What does it cost to align the spins of Tl⁴⁴⁺?

Tl⁴⁴⁺ (rubidium-like thallium) has 37 electrons and a fixed nucleus, with H = Σᵢ(−½∇ᵢ² − 81/rᵢ) + W (continuum, nonrelativistic, atomic units), where W sums 1/rᵢⱼ over 666 pairs. Bound the lowest energy E(S) at total spin S = 1/2, 7/2, 11/2, 17/2, 23/2, 27/2, 29/2, 35/2 and 37/2, and compare it with the ground state's, E₀.

Bounds, including those on the percentage cost of full polarization, are rounded outwards (lower ones down, upper ones up). Gaps and percentages come from the printed numbers.

The Hartree–Fock determinant [Kr] 4d ²D gives E₀ ≤ −17674. A multiplet of spin S or more has a component with 37/2 + S electrons up and 37/2 − S down, which fill levels separately. Without W, shell n holds n² of each at −3280.5/n²:

S | up, by shell | down, by shell | Σ 1/(2n²) | E(S) ≥
1/2 | 1 + 4 + 9 + 5 | 1 + 4 + 9 + 4 | 105/32 | −21529
7/2 | 1 + 4 + 9 + 8 | 1 + 4 + 9 + 1 | 105/32 | −21529
11/2 | 1 + 4 + 9 + 10 | 1 + 4 + 8 | 469/144 | −21369
17/2 | 1 + 4 + 9 + 13 | 1 + 4 + 5 | 917/288 | −20891
23/2 | 1 + 4 + 9 + 16 | 1 + 4 + 2 | 28/9 | −20412
27/2 | 1 + 4 + 9 + 16 + 2 | 1 + 4 | 76/25 | −19946
29/2 | 1 + 4 + 9 + 16 + 3 | 1 + 3 | 587/200 | −19257
35/2 | 1 + 4 + 9 + 16 + 6 | 1 | 131/50 | −17190
37/2 | 1 + 4 + 9 + 16 + 7 | 0 | 107/50 | −14041

This already excludes S ≥ 35/2 for the ground state. Smearing the 37 electrons to Gaussians of width s lowers their repulsion, and their difference from a screening charge (charges q shaped like exp(−r²/a²)) has a positive Coulomb energy. Dropping that square gives Onsager's inequality W ≥ Σᵢu(rᵢ) − D, with u(r) = maxₛ[Σq erf(r/√(a² + s²))/r − 1/(√(2π)s)] and D = ΣΣqq′/√(π(a² + a′²)). That leaves independent electrons, whose lowest levels we add up. In −½∇² − 81/r + u with no condition on the spin, (q, a) = (1.7, 0.018), (5.5, 0.05), (16.9, 0.13), (12.9, 0.32) gives D ≤ 3624.53 and, per electron, the lower bounds 1s² −2936.45, 2s² −564.95, 2p⁶ −548.62, 3s² −193.43, 3p⁶ −185.65, 3d¹⁰ −171.00, 4s² −91.97, 4p⁶ −88.46, 4d −82.13, so E₀ ≥ −14302.11 − 3624.53 ≥ −17927.

Refitting the screening for each S, and taking a determinant of that spin, brackets each excitation energy:

S | determinant | E(S) ≤ | E(S) ≥ | E(S) − E₀
1/2 | [Kr] 4d | −17674 | −17927 | 0 to 253
7/2 | [Ar] 3d¹⁰ 4s² 4p³ 4d⁴ | −17656 | −17908 | 0 to 271
11/2 | [Ar] 3d⁹ 4s 4p³ 4d⁵ 4f | −17555 | −17801 | 0 to 372
17/2 | [Ar] 3d⁶ 4s 4p³ 4d⁵ 4f⁴ | −17270 | −17503 | 171 to 657
23/2 | [Ne] 3s² 3p⁴ 3d⁵ 4s 4p³ 4d⁵ 4f⁷ | −16950 | −17169 | 505 to 977
27/2 | [Ne] 3s 3p³ 3d⁵ 4s 4p³ 4d⁵ 4f⁷ 5s 5p | −16671 | −16876 | 798 to 1256
29/2 | 1s² 2s² 2p⁵ 3s 3p³ 3d⁵ 4s 4p³ 4d⁵ 4f⁷ 5s 5p² | −16159 | −16351 | 1323 to 1768
35/2 | 1s² 2s 2p³ 3s 3p³ 3d⁵ 4s 4p³ 4d⁵ 4f⁷ 5s 5p³ 5d² | −14558 | −14708 | 2966 to 3369
37/2 | 1s 2s 2p³ 3s 3p³ 3d⁵ 4s 4p³ 4d⁵ 4f⁷ 5s 5p³ 5d³ | −11604 | −11724 | 5950 to 6323

Here are the certificates for four of these rows. For S = 11/2, (q, a) = (1.7, 0.018), (5.7, 0.051), (15.7, 0.13), (13.9, 0.31) and D ≤ 3581.00 (the unrounded sum of self-energies near 64.1, 254, 756, 249 and cross terms near 202, 229, 85.9, 723, 285, 733). For S = 17/2, (q, a) = (1.7, 0.018), (5.9, 0.051), (12.7, 0.13), (16.6, 0.3) and D ≤ 3394.80 (the unrounded sum of self-energies near 64.1, 272, 495, 366 and cross terms near 209, 186, 106, 605, 363, 728). For S = 29/2, (q, a) = (1.9, 0.019), (6.8, 0.06), (11.3, 0.16), (16.7, 0.35) and D ≤ 2925.23 (the unrounded sum of self-energies near 75.8, 307, 318, 318 and cross terms near 232, 150, 102, 507, 361, 553). For S = 37/2, (q, a) = (1.8, 0.029), (6.2, 0.084), (16.9, 0.22), (12, 0.48) and D ≤ 2319.55 (the unrounded sum of self-energies near 44.6, 183, 518, 120 and cross terms near 142, 155, 50.7, 502, 172, 433). Lower bounds on the filled levels:

subshell | S = 11/2 | S = 17/2 | S = 29/2 | S = 37/2
1s | 1↑ 1↓ −2939.44 | 1↑ 1↓ −2949.24 | 1↑ 1↓ −2980.95 | 1↑ −3054.57
2s | 1↑ 1↓ −567.02 | 1↑ 1↓ −575.63 | 1↑ 1↓ −597.62 | 1↑ −633.57
2p | 3↑ 3↓ −550.85 | 3↑ 3↓ −559.85 | 3↑ 2↓ −583.70 | 3↑ −625.17
3s | 1↑ 1↓ −194.25 | 1↑ 1↓ −198.46 | 1↑ −209.90 | 1↑ −224.61
3p | 3↑ 3↓ −186.57 | 3↑ 3↓ −191.12 | 3↑ −203.41 | 3↑ −219.69
3d | 5↑ 4↓ −172.16 | 5↑ 1↓ −177.68 | 5↑ −191.69 | 5↑ −210.01
4s | 1↑ −92.13 | 1↑ −93.53 | 1↑ −98.22 | 1↑ −104.17
4p | 3↑ −88.64 | 3↑ −90.11 | 3↑ −95.05 | 3↑ −101.46
4d | 5↑ −82.34 | 5↑ −83.99 | 5↑ −89.37 | 5↑ −96.23
4f | 1↑ −74.66 | 4↑ −76.39 | 7↑ −82.20 | 7↑ −88.93
5s | empty | empty | 1↑ −56.35 | 1↑ −58.77
5p | empty | empty | 2↑ −54.73 | 3↑ −57.32
5d | empty | empty | empty | 3↑ −54.59

So E(11/2) ≥ −14219.79 − 3581.00 ≥ −17801, E(17/2) ≥ −14107.93 − 3394.80 ≥ −17503, E(29/2) ≥ −13425.65 − 2925.23 ≥ −16351 and E(37/2) ≥ −9404.09 − 2319.55 ≥ −11724. As −17503 > −17674, every ground state of Tl⁴⁴⁺ has S ≤ 15/2. S = 11/2 is not excluded: its determinant is 119 above the best one, but its gap is 246. Between neighbouring rows the bounds prove E(11/2) < E(17/2), E(17/2) < E(23/2), E(23/2) < E(27/2), E(27/2) < E(29/2), E(29/2) < E(35/2) and E(35/2) < E(37/2).

Each gap, split by evaluating the steps in the determinant, against its exchange energy X (uncertified):

S | gap | smearing loss | dropped square | the rest | X | gap/X
1/2 | 253 | 112 | 139 | 2 | 269 | 0.94
7/2 | 252 | 110 | 139 | 3 | 271 | 0.93
11/2 | 246 | 108 | 136 | 2 | 270 | 0.91
17/2 | 233 | 102 | 129 | 2 | 264 | 0.88
23/2 | 219 | 94 | 122 | 3 | 263 | 0.83
27/2 | 205 | 88 | 115 | 2 | 260 | 0.79
29/2 | 192 | 82 | 108 | 2 | 251 | 0.76
35/2 | 150 | 62 | 87 | 1 | 234 | 0.64
37/2 | 120 | 44 | 74 | 2 | 214 | 0.56

From S = 1/2 to 37/2 the antiparallel pairs, which no Fermi hole keeps apart, go from 342 to 0, and the smearing loss from 42% to 21% of X. Full polarization costs between 33.6% and 35.3% of the total binding energy.